Building a superpotential for an algebraic well in four dimensions, one function at a time

In the continuum in four dimensions, H = −∇² + V(r) (ħ = 1, mass ½), with V(r) = −20/(1 + r²)^(3/2). Bound the lowest level E with ℓ = 0 by factorizing H. Errors are relative to the binding energy.

Bounds are rounded outwards (lower ones down, upper ones up). Errors come from the printed numbers, unless stated otherwise.

For ℓ = 0 and any φ(r), let A = d/dr − 3/(2r) + φ. On reduced radial functions H = A†A + L, where L = V + φ′ + 3φ/r − φ², so E ≥ inf L (Barta), as A†A ≥ 0. If the solution of Au = 0 has a finite norm and energy, it gives the upper bound ⟨L⟩. Maximizing inf L is a convex problem. Of 27 candidate terms, each step adds the one that does best and can be rounded and proved in interval arithmetic, with near ties going to the shorter formula. A few of the others, picked by rank, are compared with it, using unrounded and uncertified optima. The tables give each step's bounds, L at a few radii, and the time to round and prove the lower bound. Errors are measured from the middle of the node count's interval.

1. Alone, r/(1 + r²) leaves an error of 14%. Using r e^(−r) instead would make it 1.1 times as large, and using r/√(0.25 + r²) instead would make it 1.2 times as large. With φ = 4.3r/(1 + r²), L = 17.2/(1 + r²) − 20/(1 + r²)^(3/2) − 27.09r²/(1 + r²)² ≥ −5.49, tightest at r ≈ 0.79. Here u = r^(3/2) (1 + r²)^(−2.15).
2. Adding r/(4 + r²) removes 96% of the error. That gain would be 98% as large with r/√(1 + r²), under 1% with 1/√r and under 1% with a constant. With φ = 2.23r/(1 + r²) + 6.264r/(4 + r²), L = 8.92/(1 + r²) + 25.056/(4 + r²) − 20/(1 + r²)^(3/2) − 9.4329r²/(1 + r²)² − 27.93744r²/((1 + r²)(4 + r²)) − 51.765696r²/(4 + r²)² ≥ −4.824, tightest at r ≈ 0.34 and 1.1. Here u = r^(3/2) (1 + r²)^(−1.115) (4 + r²)^(−3.132).
3. Adding r e^(−0.25r²) removes 89% of the error. That gain would be 92% as large with r/√(1 + r²), 2.7% with 1/(2 + r) and under 1% with 1/r. With φ = 2.266r/(1 + r²) + 8.97r/(4 + r²) − 0.6967r e^(−0.25r²), φ′ = −2.266(1 + r)(r − 1)/(1 + r²)² − 8.97(2 + r)(r − 2)/(4 + r²)² + 0.34835(r² − 2)e^(−0.25r²) and L ≥ −4.8006, tightest at r ≈ 0.62, 1.4 and 2.1.
4. Adding r/√(0.25 + r²) removes 70% of the error. That gain would be 96% as large with r e^(−4r²). With φ = 2.313r/(1 + r²) + 9.098r/(4 + r²) − 0.725r e^(−0.25r²) − 0.03107r/√(0.25 + r²), φ′ = −2.313(1 + r)(r − 1)/(1 + r²)² − 9.098(2 + r)(r − 2)/(4 + r²)² + 0.3625(r² − 2)e^(−0.25r²) − 0.06214/(1 + 4r²)^(3/2) and L ≥ −4.79857, tightest at r ≈ 0, 0.59 and 1.2.

A validated node count gives −4.79771434 < E < −4.79771433.
step | lower | error | upper | error | L(0.2) | L(0.5) | L(0.83) | L(1.3) | L(2) | time
1 | −5.49 | 14% | −4.59 | 4.3% | −3.32 | −4.89 | −5.47 | −4.47 | −2.68 | 10 ms
2 | −4.824 | 0.55% | −4.7954 | 0.048% | −4.820 | −4.820 | −4.818 | −4.804 | −4.411 | 30 ms
3 | −4.8006 | 0.060% | −4.7977100 | 0.000090% | −4.7680 | −4.7983 | −4.7986 | −4.8003 | −4.8001 | 70 ms
4 | −4.79857 | 0.018% | u ∉ L² | – | −4.79629 | −4.79821 | −4.79779 | −4.79821 | −4.79558 | 0.1 s

Refitting without one term multiplies the final unrounded error by 140 (r/(1 + r²)), 81 (r/(4 + r²)), 25 (r e^(−0.25r²)) and 3.4 (r/√(0.25 + r²)). At step 3 the dual optimum (uncertified), the lowest-energy distribution that these terms can't rule out, puts probabilities 0.669, 0.329 and 0.002 at r ≈ 0.624, 1.42 and 2.11. Its ⟨r⟩ ≈ 0.889 and ⟨V⟩ ≈ −9.43 compare with the true 0.880 and −9.43.